Weighted clusters for the spin-1/2 Heisenberg model on a modulated hyperoctagon lattice, J = (1, 0.5)

Spins 1/2 sit on an infinite hyperoctagon lattice with a periodic pattern of couplings. Its 3D cell has four sites (A, B1 to B3), and B2(0,0,1) is B2 shifted by (0,0,1) cells. Each cell's six bonds form two symmetry classes:
class 1, J₁ = 1: A–B1, A–B2, A–B3 (making three-arm stars)
class 2, J₂ = 0.5: B1–B2(0,0,1), B1–B3(0,−1,0), B2–B3(−1,−1,−1) (making chains)
H = Σ J Sᵢ·Sⱼ counts each bond once, with ħ = 1. Bound the ground-state energy per site, e.

Bounds are rounded outwards (lower ones down, upper ones up), and a tiny safety margin can shift even round values. Gaps and percentages come from the printed numbers.

Let c₁, c₂ be the means of ⟨S·S⟩ over each class. Then e = 0.75 c₁ + 0.375 c₂. Adding angular momenta shows 3c₁ ≥ −5/4 on a three-arm star (A, B1, B2, B3) and c₁ + 2c₂ ≥ −5/4 on a three-arm star (B1, A, B2(0,0,1), B3(0,−1,0)). Multiplying by 0.1875 and 0.1875 and summing gives e ≥ −0.4688.

Any state bounds e from above. These repeat a unit along the given cell vectors, perhaps with commuting or disjoint gates on top, so that interval arithmetic can evaluate them on the infinite lattice.
optimized unit | repeated by | e ≤
eight unentangled spins | (1,1,0) (1,0,1) (0,1,1) | −0.2812
eight spins with 12 commuting gates exp(−iθSᶻSᶻ), one a bond, in local axes | (1,1,0) (1,0,1) (0,1,1) | −0.3972
one 16-site cluster | (1,2,1) (1,0,1) (1,0,−1) | −0.3922
one 16-site cluster joined by four 4-site gates | (1,2,1) (1,0,1) (1,0,−1) | −0.4075

For Anderson's cluster bound, spread one cell's total couplings, 3 for c₁ and 1.5 for c₂, over the matching terms in a cluster, to make an operator W. Averaged over its symmetry copies, ⟨W⟩ = 4e in the ground state, so e ≥ λ/4 for its lowest eigenvalue λ. The weights can be tuned, and other terms added with weights that cancel over equivalent places, since neither changes that average. These are six of 47 clusters tried with tuned weights, each the best trade-off of bound and simplicity in its size range, except V, picked as a weaker contrast:
I, A with its three neighbours and two further sites: A, B1, B2, B3, B2(0,0,1), B3(0,−1,0)
II, A with its three neighbours and four further sites: A, B1, B2, B3, B1(0,1,0), B1(0,0,−1), B2(1,1,1), B3(−1,−1,−1)
III, A with its three neighbours and six further sites: A, B1, B2, B3, B1(0,1,0), B1(0,0,−1), B2(0,0,1), B3(0,−1,0), B2(1,1,1), B3(−1,−1,−1)
IV, a class-1 bond with its four neighbours and six further sites: A, B1, B2, B3, B2(0,0,1), B3(0,−1,0), B2(1,1,1), B3(−1,−1,−1), A(0,−1,0), A(0,0,1), B1(0,1,0), B1(0,0,−1)
V, a decagon with three of its ten neighbours: A, B2, B1(0,0,−1), A(0,0,−1), B3(0,0,−1), B1(0,1,−1), B2(0,1,0), A(0,1,0), B1(0,1,0), B3, B1, B2(1,1,1), B3(−1,−1,−1)
VI, a class-1 bond with its four neighbours and eight further sites: A, B1, B2, B3, B2(0,0,1), B3(0,−1,0), B2(1,0,1), B3(−1,−1,0), B2(1,1,1), B3(−1,−1,−1), A(0,−1,0), A(0,0,1), B1(0,1,0), B1(0,0,−1)

The table has certified lower bounds on e, with the number of free weights in brackets. The gap is from a row's best bound to the best trial state's energy, relative to that energy's magnitude, 0.4075.
cluster | sites | bonds by class | equal weights | tuned weights | added pair terms | added four-site terms | gap | seconds
I | 6 | 3+2 | −0.4817 | −0.4688 (1) | −0.4688 (2) | −0.4688 (3) | 15% | <0.1
II | 8 | 3+4 | −0.4571 | −0.4493 (2) | −0.4381 (6) | −0.4373 (26) | 7.3% | 0.3
III | 10 | 3+6 | −0.4371 | none free | none free | none free | 7.3% | <0.1
IV | 12 | 5+6 | −0.5172 | −0.4368 (4) | −0.4348 (17) | not run | 6.7% | 1
V | 13 | 7+6 | −0.4847 | −0.4480 (5) | −0.4338 (20) | not run | 6.5% | 4
VI | 14 | 5+8 | −0.4965 | −0.4361 (5) | −0.4314 (21) | not run | 5.9% | 5
On VI, tuned weights close 68% of the gap from −0.4965 and added pair terms 5.3%.

Number the sites of III from 1 to 10. Equal weights put 1 for c₁ on 1–2, 1–3, 1–4; 0.25 for c₂ on 2–7, 2–8, 3–6, 3–10, 4–5, 4–9. For total Sᶻ = 0, 1, 2, 3, 4, W's lowest levels are −1.7484, −1.7484, −1.7484, −1.3737, −0.9486, and no other sector goes below the least of them. Interval Cholesky factorization proves W ≥ −1.7484, so e ≥ −0.4371.

The best lower bound is the table's entry for VI with added pair terms, whose certificate isn't printed. So −0.4314 ≤ e ≤ −0.4075, which is 0.1263 to 0.1502 below the unentangled state's −0.2812. Quantum Monte Carlo on 864 sites at temperature 1/40 gives an uncertified −0.4129 ± 0.0001, 77% of the way from the lower bound to the upper.
uncertified mean | optimum of cluster VI | best trial state | difference × coefficient in e
c₁ | −0.3993 | −0.3933 | 0.0045
c₂ | −0.3517 | −0.3002 | 0.0193
The last column adds up to 0.0238, which differs from cluster VI's gap of 0.0239 owing to rounding.

Retuning cluster IV, without added terms, at other values of J₂ gives these bounds, beside its uncertified means:
J₂ | e ≥ | c₁ | c₂
−0.1 | −0.3281 | −0.42 | 0.21
0.1 | −0.3344 | −0.42 | −0.31
0.3 | −0.3833 | −0.41 | −0.34
0.7 | −0.4935 | −0.39 | −0.39
0.9 | −0.5527 | −0.37 | −0.40
1.3 | −0.6772 | −0.35 | −0.43
Used as a trial state at another J₂, the original ground state has energy e + (0.75 c₂)(J₂ − 0.5), which can't be below that row's bound. Since e ≤ −0.4075, J₂ = 1.3 gives c₂ ≥ (−0.6772 + 0.4075)/0.6 ≥ −0.450 and J₂ = 0.1 gives c₂ ≤ (−0.3344 + 0.4075)/(−0.3) ≤ −0.243.